Casimir bounds for spins 1 on a polyhedron of 8 quadrilaterals and 4 pentagons

All 16 sites have spin s = 1. H = Σ J Sᵢ·Sⱼ over 26 bonds:
J = 2 on 1–6, 2–15, 3–11, 4–5, 4–10, 6–14, 7–13, 8–9, 11–16, 12–13
J = 1 on 1–2, 1–4, 2–3, 3–4, 5–6, 5–8, 6–7, 7–8, 9–10, 9–12, 10–11, 11–12, 13–14, 13–16, 14–15, 15–16
Bound E₀, the lowest of its 4.3×10⁷ energies, by splitting H into solvable pieces.

Bounds are rounded outwards (lower ones down, upper ones up). Gaps, the slack and its shares come from the printed numbers.

If H is a sum of pieces, E₀ is at least the sum of their lowest eigenvalues. S(A) sums the spins on the sites A, so S(A)² = Σ s(s+1) + 2Σ Sᵢ·Sⱼ. Two such spins of sizes a and b, coupled to c (written a ⊗ b → c), have S(A)·S(B) = [c(c+1) − a(a+1) − b(b+1)]/2. Images are under the 8 symmetries generated by (1 3)(5 10)(6 11)(7 12)(8 9)(14 16) and (1 5)(2 8)(3 7)(4 6)(9 15)(10 14)(11 13)(12 16).

Minimizing each bond, E₀ ≥ −16×1×(1 + 1) − 10×2×1×(1 + 1) = −72. That would need S₄·S(1,3,5,10) = −4×2 = −8, below its minimum −5.

A star is a site with some of its neighbours. A linear program shares the couplings among stars:
  S₂·S(1,3,15) ≥ −1×(3 + 1) = −4; likewise S₈·S(5,7,9), S₉·S(8,10,12) and S₁₅·S(2,14,16)
  S₄·S(1,5,10) ≥ −1×(3 + 1) = −4 [8 images]
Pairs in several pieces get their full J: 2×1 = 2 on 1–6, 2–15 (and pairs equivalent by symmetry). So E₀ ≥ −4×4 − 8×4 = −48. Bicliques such as S(1,3)·S(2,4) gain nothing.

S(A)², S(B)² and S(A)·S(B) commute, so mixed pieces are solvable too, bonded or not:
  −0.32 S(1,2,3)·S(14,15,16) + 0.12 S(1,2,3)² + 0.12 S(14,15,16)² is least at 3 ⊗ 3 → 6: −0.32×9 + 0.12×12 + 0.12×12 = 0 [2 images]
  −0.24 S(1,16)·S(2,3,14,15) + 0.04 S(1,16)² + 0.12 S(2,3,14,15)² is least at 2 ⊗ 2 → 4: −0.24×4 + 0.04×6 + 0.12×6 = 0 [4 images]
  0.1 S(2,15)·S(1,3,14,16) + 0.26 S(2,15)² is least at 0 ⊗ 4 → 4: 0.1×0 + 0.26×0 = 0 [2 images]
  −0.2 S(1,3)·S(4,5,10) − 0.09 S(1,3)² + 0.2 S(4,5,10)² is least at 2 ⊗ 1 → 3: −0.2×2 − 0.09×6 + 0.2×2 = −0.54 [4 images]
  1.2 S₄·S(1,3,5,10) + 0.1 S(1,3,5,10)² is least at 1 ⊗ 4 → 3: 1.2×(−5) + 0.1×20 = −4 [4 images]
  0.66 S₂·S(1,3,15) + 0.11 S(1,3,15)² is least at 1 ⊗ 3 → 2: 0.66×(−4) + 0.11×12 = −1.32 [4 images]
  0.4 S₄·S(5,10) + 0.1 S(5,10)² is least at 1 ⊗ 2 → 1: 0.4×(−3) + 0.1×6 = −0.6 [4 images]
Pairs in several pieces get their full J: 0.66 + 2×0.24 + 0.1 − 0.24 = 1 on 1–2; 0.24 + 0.22 + 0.2 − 0.18 − 2×0.24 = 0 on 1–3; 1.2 − 0.2 = 1 on 1–4; 2×0.2 − 2×0.2 = 0 on 1–5; 1.2 + 2×0.4 = 2 on 1–6; 0.2 − 0.2 = 0 on 1–7; 0.4 + 2×0.2 − 2×0.24 − 0.32 = 0 on 1–14; 0.24 + 0.22 + 0.1 − 0.24 − 0.32 = 0 on 1–15; 0.24 + 0.08 − 0.32 = 0 on 1–16; 2×0.66 + 0.52 + 2×0.24 − 0.32 = 2 on 2–15 (and pairs equivalent by symmetry). Subtract the squares' s(s+1) terms, 10.12×2 = 20.24. So E₀ ≥ −4×0.54 − 4×4 − 4×1.32 − 4×0.6 − 20.24 = −46.08.

Any state's mean energy bounds E₀ from above. A collinear state with 2, 4, 6, 8, 11, 13 down frustrates 9–10, 9–12, 14–15, 15–16 and gives −10×2 − 12×1 + 4×1 = −28. In a coupled state Sᵢ acts as gᵢS(A) (projection theorem), with g = 1 at first. Joining A to B adds the energy K times the product S(A)·S(B), where K = Σ J gᵢgⱼ over the bonds between them:
  Align S(1,5,7,14) to 4: g = 1/4.
  Align S(3,10,12,16) to 4: g = 1/4.
  Align S(4,13) to 2: g = 1/2.
  S₈ with S₉, 1 ⊗ 1 → 1: product (2 − 2 − 2)/2 = −1, K = 2, energy −2; g scales by 1/2 and 1/2.
  S₂ with S₁₅, 1 ⊗ 1 → 1: product (2 − 2 − 2)/2 = −1, K = 2, energy −2; g scales by 1/2 and 1/2.
  S(1,5,7,14) with S₆, 4 ⊗ 1 → 3: product (12 − 20 − 2)/2 = −5, K = 2×2×(1/4) + 2×1×(1/4) = 1.5, energy −7.5; g scales by (20 − 5)/12 = 5/4 and −1/4.
  S(3,10,12,16) with S₁₁, 4 ⊗ 1 → 3: product (12 − 20 − 2)/2 = −5, K = 2×2×(1/4) + 2×1×(1/4) = 1.5, energy −7.5; g scales by (20 − 5)/12 = 5/4 and −1/4.
  S(1,5,6,7,14) with S(3,10,11,12,16), 3 ⊗ 3 → 6: product (42 − 12 − 12)/2 = 9, K = 0, energy 0; g scales by 1/2 and 1/2.
  S(1,3,5,6,7,10,11,12,14,16) with S(2,15), 6 ⊗ 1 → 5: product (30 − 42 − 2)/2 = −7, K = 4×1×(5/32)×(1/2) = 0.3125, energy −2.1875; g scales by (42 − 7)/30 = 7/6 and −1/6.
  S(1,2,3,5,6,7,10,11,12,14,15,16) with S(8,9), 5 ⊗ 1 → 4: product (20 − 30 − 2)/2 = −6, K = 4×1×(35/192)×(1/2) = 35/96, energy −2.1875; g scales by (30 − 6)/20 = 6/5 and −1/5.
  S(1,2,3,5…12,14,15,16) with S(4,13), 4 ⊗ 2 → 2: product (6 − 20 − 6)/2 = −10, K = 4×1×(7/32)×(1/2) + 4×2×(7/32)×(1/2) = 1.3125, energy −13.125.
So E₀ ≤ −2×2 − 2×7.5 − 2×2.1875 − 13.125 = −36.5, with S = 2.

method | certified E₀ | relative gap to −40.518
26 bonds | ≥ −72.000 | 78%
+ 92 stars | ≥ −48.000 | 18%
+ 8 bicliques | ≥ −48.000 | 18%
24 pieces as above | ≥ −46.080 | 14%
best mixed pieces found on pairs, ≤ 6 connected sites, stars or bicliques (0.4 s) | ≥ −46.055 | 14%
SDP, ⟨O†O⟩ ≥ 0 for O linear in the spins (21 moments, <0.1 s) | ≥ −62.148 | 53%
SDP, O quadratic (997 moments, 3 s) | ≥ −41.364 | 2.1%
collinear | ≤ −28.000 | 31%
coupled | ≤ −36.500 | 9.9%
matrix-product state (80 multiplets kept, S = 2, 5 s) | ≤ −40.518 | 0

Uncertified ⟨Sᵢ·Sⱼ⟩, averaged over images, in the matrix-product state (coupled state in brackets): −0.882 (−0.547) on 1–2, −1.015 (−1.172) on 1–4, −1.284 (−1.172) on 1–6, −1.202 (−1.000) on 2–15. The last split's slack, −40.518 + 46.08 = 5.562, divides among its pieces by how far their means in that state (from unrounded correlations) exceed their minima:
piece | mean | minimum | share with images
−0.32 S(1,2,3)·S(14,15,16) + 0.12 S(1,2,3)² + 0.12 S(14,15,16)² | 0.56 | 0 | 20%
−0.24 S(1,16)·S(2,3,14,15) + 0.04 S(1,16)² + 0.12 S(2,3,14,15)² | 0.263 | 0 | 19%
1.2 S₄·S(1,3,5,10) + 0.1 S(1,3,5,10)² | −3.744 | −4 | 18%
−0.2 S(1,3)·S(4,5,10) − 0.09 S(1,3)² + 0.2 S(4,5,10)² | −0.293 | −0.54 | 18%
0.66 S₂·S(1,3,15) + 0.11 S(1,3,15)² | −1.12 | −1.32 | 14%
0.4 S₄·S(5,10) + 0.1 S(5,10)² | −0.48 | −0.6 | 9%
0.1 S(2,15)·S(1,3,14,16) + 0.26 S(2,15)² | 0.052 | 0 | 2%